Casimir bounds for Cr₈ as an open chain of 8

All 8 sites are Cr³⁺ (s = 3/2). H = Σ J Sᵢ·Sⱼ over 7 bonds (model values, cm⁻¹):
J = 12 on 1–2, 2–3, 3–4, 4–5, 5–6, 6–7, 7–8
Bound E₀, the lowest of its 65,536 energies, by splitting H into solvable pieces.

Bounds are rounded outwards (lower ones down, upper ones up). Gaps, the slack and its shares come from the printed numbers.

If H is a sum of pieces, E₀ is at least the sum of their lowest eigenvalues. S(A) sums the spins on the sites A, so S(A)² = Σ s(s+1) + 2Σ Sᵢ·Sⱼ. Two such spins of sizes a and b, coupled to c (written a ⊗ b → c), have S(A)·S(B) = [c(c+1) − a(a+1) − b(b+1)]/2. Images are under (1 8)(2 7)(3 6)(4 5).

Minimizing each bond, E₀ ≥ −7×12×(3/2)×(3/2 + 1) = −315. That would need S₂·S(1,3) = −2×3.75 = −7.5, below its minimum −6.

A star is a site with some of its neighbours. A linear program shares the couplings among stars:
  12 S₂·S(1,3) ≥ −12×(3/2)×(3 + 1) = −72; likewise S₇·S(6,8)
  6 S₄·S(3,5) ≥ −6×(3/2)×(3 + 1) = −36; likewise S₅·S(4,6)
  6 S₃·S₄ ≥ −6×(3/2)×(3/2 + 1) = −22.5; likewise S₅·S₆
Pairs in several pieces get their full J: 2×6 = 12 on 3–4, 4–5 (and pairs equivalent by symmetry). So E₀ ≥ −2×72 − 2×36 − 2×22.5 = −261.

Any state's mean energy bounds E₀ from above. A collinear state with 2, 4, 6, 8 down satisfies every bond and gives −7×27 = −189. In a coupled state Sᵢ acts as gᵢS(A) (projection theorem), with g = 1 at first. Joining A to B adds the energy K times the product S(A)·S(B), where K = Σ J gᵢgⱼ over the bonds between them:
  Align S(1,3) to 3: g = 1/2.
  Align S(6,8) to 3: g = 1/2.
  S(6,8) with S₇, 3 ⊗ 3/2 → 3/2: product (3.75 − 12 − 3.75)/2 = −6, K = 2×12×(1/2) = 12, energy −72; g scales by (12 − 6)/3.75 = 8/5 and −3/5.
  S(1,3) with S₂, 3 ⊗ 3/2 → 3/2: product (3.75 − 12 − 3.75)/2 = −6, K = 2×12×(1/2) = 12, energy −72; g scales by (12 − 6)/3.75 = 8/5 and −3/5.
  S(1,2,3) with S₅, 3/2 ⊗ 3/2 → 3: product (12 − 3.75 − 3.75)/2 = 2.25, K = 0, energy 0; g scales by 1/2 and 1/2.
  S₄ with S(6,7,8), 3/2 ⊗ 3/2 → 3: product (12 − 3.75 − 3.75)/2 = 2.25, K = 0, energy 0; g scales by 1/2 and 1/2.
  S(1,2,3,5) with S(4,6,7,8), 3 ⊗ 3 → 0: product (0 − 12 − 12)/2 = −12, K = 2×12×(2/5)×(1/2) + 12×(1/2)×(1/2) = 7.8, energy −93.6.
So E₀ ≤ −2×72 − 93.6 = −237.6, with S = 0.

method | certified E₀ | relative gap to −244.47
7 bonds | ≥ −315.00 | 29%
+ 6 stars | ≥ −261.00 | 6.8%
+ mixtures of S(A)², S(B)², S(A)·S(B) (0.2 s) | ≥ −261.00 | 6.8%
SDP, ⟨O†O⟩ ≥ 0 for O linear in the spins (16 moments, <0.1 s) | ≥ −315.01 | 29%
SDP, O quadratic (230 moments, 0.3 s) | ≥ −245.50 | 0.42%
collinear | ≤ −189.00 | 23%
coupled | ≤ −237.60 | 2.8%
matrix-product state (33 multiplets kept, S = 0, 0.8 s) | ≤ −244.47 | 0

Uncertified ⟨Sᵢ·Sⱼ⟩, averaged over images, in the matrix-product state (coupled state in brackets): −3.20 (−3.00) on 1–2, −2.67 (−3.00) on 2–3, −2.93 (−2.40) on 3–4, −2.75 (−3.00) on 4–5. The last split's slack, −244.47 + 261 = 16.53, divides among its pieces by how far their means in that state (from unrounded correlations) exceed their minima:
piece | mean | minimum | share with images
6 S₃·S₄ | −17.6 | −22.5 | 59%
6 S₄·S(3,5) | −34.1 | −36 | 23%
12 S₂·S(1,3) | −70.52 | −72 | 18%